A ground-state mean from energy bounds: the XYZ model on an open chain of four sites

Each site has a spin ½ with Pauli matrices X, Y, Z, and a string is a product of these. Enclose ⟨O⟩ in any ground state, for
  (a) H = 2X₁X₂ + 2X₂X₃ + 2X₃X₄ + 2Y₁Y₂ + 2Y₂Y₃ + 2Y₃Y₄ + 3Z₁Z₂ + 2Z₂Z₃ + 3Z₃Z₄
    O = −Z₁Z₂ − Z₂Z₃ − Z₃Z₄
  (b) H = 4X₁X₂ + 4X₂X₃ + 4X₃X₄ + 3Y₁Y₂ + 3Y₂Y₃ + 3Y₃Y₄ + 3Z₁Z₂ + 3Z₂Z₃ + 3Z₃Z₄
    O = −Y₂Y₃

Bounds are rounded outwards (lower ones down, upper ones up). Percentages come from the rounded numbers as printed.

(a) For an upper bound, start from the state with X₁X₂ = Z₁Z₂ = Z₃Z₄ = Y₃Y₄ = −1. With c = cos θ and s = sin θ, U = exp(iθG/2) has U†PU = cP + i·sPG if P anticommutes with G. Apply U in turn for
  G = X₁Y₂Z₃, c₁ = 24/25, s₁ = 7/25
  G = Y₂X₃Z₄, c₂ = 24/25, s₂ = 7/25
  G = X₂Z₃Y₄, c₃ = 40/41, s₃ = 9/41
Only products of the fixed strings have nonzero means in the starting state, so ⟨X₁X₂⟩ = ⟨X₃X₄⟩ = −c₁c₂ = −576/625, ⟨X₂X₃⟩ = −s₁s₂c₃ − c₁s₃ = −1472/5125, ⟨Y₁Y₂⟩ = ⟨Y₃Y₄⟩ = −c₁c₃ + s₁s₂s₃ = −23559/25625, ⟨Y₂Y₃⟩ = −s₂ = −7/25, ⟨Z₁Z₂⟩ = ⟨Z₃Z₄⟩ = −c₂c₃ = −192/205, ⟨Z₂Z₃⟩ = −s₁c₃ − c₁s₂s₃ = −8512/25625. This gives ⟨H⟩ = 2·(−576/625) + 2·(−1472/5125) + 2·(−576/625) + 2·(−23559/25625) + 2·(−7/25) + 2·(−23559/25625) + 3·(−192/205) + 2·(−8512/25625) + 3·(−192/205) ≤ −14.7822.

If K = H + λO has ⟨K⟩ ≥ L in every state, then in a ground state λ⟨O⟩ is at least L minus the trial energy.

For λ = 2, K = 2X₁X₂ + 2X₂X₃ + 2X₃X₄ + 2Y₁Y₂ + 2Y₂Y₃ + 2Y₃Y₄ + Z₁Z₂ + Z₃Z₄. On any set of mutually anticommuting strings P, Σ⟨P⟩² ≤ 1, because the operator Σ⟨P⟩P has the mean Σ⟨P⟩² and squares to that same number. These inequalities can be added with weights. The weighted sets
  1 × {X₂X₃, Z₁Z₂}
  2 × {X₂X₃, Y₁Y₂}
  2 × {X₁X₂, Y₂Y₃}
  2 × {X₃X₄, Y₂Y₃}
  1 × {Y₂Y₃, Z₃Z₄}
  2 × {X₂X₃, Y₃Y₄}
add up to 2⟨X₁X₂⟩² + 5⟨X₂X₃⟩² + 2⟨X₃X₄⟩² + 2⟨Y₁Y₂⟩² + 5⟨Y₂Y₃⟩² + 2⟨Y₃Y₄⟩² + ⟨Z₁Z₂⟩² + ⟨Z₃Z₄⟩² ≤ 10. By Cauchy–Schwarz, with each squared coupling divided by its coefficient in that sum,
  ⟨K⟩² ≤ 10·(4/2 + 4/5 + 4/2 + 4/2 + 4/5 + 4/2 + 1 + 1) = 116,
so ⟨O⟩ ≥ (−√116 + 14.7822)/2 ≥ 2.005.

For λ = −3, K = 2X₁X₂ + 2X₂X₃ + 2X₃X₄ + 2Y₁Y₂ + 2Y₂Y₃ + 2Y₃Y₄ + 6Z₁Z₂ + 5Z₂Z₃ + 6Z₃Z₄. The weighted sets
  5 × {X₂X₃, Z₁Z₂}
  2 × {X₁X₂, Z₂Z₃}
  2 × {Y₁Y₂, Z₂Z₃}
  2 × {X₃X₄, Z₂Z₃}
  5 × {Y₂Y₃, Z₃Z₄}
  2 × {Y₃Y₄, Z₂Z₃}
add up to 2⟨X₁X₂⟩² + 5⟨X₂X₃⟩² + 2⟨X₃X₄⟩² + 2⟨Y₁Y₂⟩² + 5⟨Y₂Y₃⟩² + 2⟨Y₃Y₄⟩² + 5⟨Z₁Z₂⟩² + 8⟨Z₂Z₃⟩² + 5⟨Z₃Z₄⟩² ≤ 18. By Cauchy–Schwarz,
  ⟨K⟩² ≤ 18·(4/2 + 4/5 + 4/2 + 4/2 + 4/5 + 4/2 + 36/5 + 25/8 + 36/5) = 1953/4,
so ⟨O⟩ ≤ (√(1953/4) − 14.7822)/3 ≤ 2.439.

Hence 2.005 ≤ ⟨O⟩ ≤ 2.439, which is 7.2% of [−3, 3]. Numerically (uncertified) ⟨O⟩ ≈ 2.197.

(b) For an upper bound, start from the state with X₁X₂ = Y₁Y₂ = X₃X₄ = Z₃Z₄ = −1. Apply U in turn for
  G = Y₁Z₂X₃, c₁ = 24/25, s₁ = 7/25
  G = Z₂Y₃X₄, c₂ = 24/25, s₂ = 7/25
  G = Y₂X₃Z₄, c₃ = 40/41, s₃ = 9/41
Then ⟨X₁X₂⟩ = ⟨X₃X₄⟩ = −c₂c₃ = −192/205, ⟨X₂X₃⟩ = −s₁c₃ − c₁s₂s₃ = −8512/25625, ⟨Y₁Y₂⟩ = ⟨Y₃Y₄⟩ = −c₁c₂ = −576/625, ⟨Y₂Y₃⟩ = −s₁s₂c₃ − c₁s₃ = −1472/5125, ⟨Z₁Z₂⟩ = ⟨Z₃Z₄⟩ = −c₁c₃ + s₁s₂s₃ = −23559/25625, ⟨Z₂Z₃⟩ = −s₂ = −7/25. This gives ⟨H⟩ = 4·(−192/205) + 4·(−8512/25625) + 4·(−192/205) + 3·(−576/625) + 3·(−1472/5125) + 3·(−576/625) + 3·(−23559/25625) + 3·(−7/25) + 3·(−23559/25625) ≤ −21.5688.

For λ = 3, K = 4X₁X₂ + 4X₂X₃ + 4X₃X₄ + 3Y₁Y₂ + 3Y₃Y₄ + 3Z₁Z₂ + 3Z₂Z₃ + 3Z₃Z₄. The weighted sets
  3 × {X₂X₃, Z₁Z₂}
  3 × {X₂X₃, Y₁Y₂}
  4 × {X₁X₂, Z₂Z₃}
  4 × {X₃X₄, Z₂Z₃}
  3 × {X₂X₃, Z₃Z₄}
  2 × {X₂X₃, Y₃Y₄}
  1 × {Y₃Y₄, Z₂Z₃}
add up to 4⟨X₁X₂⟩² + 11⟨X₂X₃⟩² + 4⟨X₃X₄⟩² + 3⟨Y₁Y₂⟩² + 3⟨Y₃Y₄⟩² + 3⟨Z₁Z₂⟩² + 9⟨Z₂Z₃⟩² + 3⟨Z₃Z₄⟩² ≤ 20. By Cauchy–Schwarz,
  ⟨K⟩² ≤ 20·(16/4 + 16/11 + 16/4 + 9/3 + 9/3 + 9/3 + 9/9 + 9/3) = 4940/11,
so ⟨O⟩ ≥ (−√(4940/11) + 21.5688)/3 ≥ 0.125.

For λ = −4, K = 4X₁X₂ + 4X₂X₃ + 4X₃X₄ + 3Y₁Y₂ + 7Y₂Y₃ + 3Y₃Y₄ + 3Z₁Z₂ + 3Z₂Z₃ + 3Z₃Z₄. The weighted sets
  3 × {X₂X₃, Z₁Z₂}
  3 × {X₂X₃, Y₁Y₂}
  1 × {X₁X₂, Z₂Z₃}
  3 × {X₁X₂, Y₂Y₃}
  4 × {X₃X₄, Y₂Y₃}
  3 × {Y₂Y₃, Z₃Z₄}
  3 × {Y₃Y₄, Z₂Z₃}
add up to 4⟨X₁X₂⟩² + 6⟨X₂X₃⟩² + 4⟨X₃X₄⟩² + 3⟨Y₁Y₂⟩² + 10⟨Y₂Y₃⟩² + 3⟨Y₃Y₄⟩² + 3⟨Z₁Z₂⟩² + 4⟨Z₂Z₃⟩² + 3⟨Z₃Z₄⟩² ≤ 20. By Cauchy–Schwarz,
  ⟨K⟩² ≤ 20·(16/4 + 16/6 + 16/4 + 9/3 + 49/10 + 9/3 + 9/3 + 9/4 + 9/3) = 1789/3,
so ⟨O⟩ ≤ (√(1789/3) − 21.5688)/4 ≤ 0.713.

Hence 0.125 ≤ ⟨O⟩ ≤ 0.713, which is 29% of [−1, 1]. Numerically ⟨O⟩ ≈ 0.308.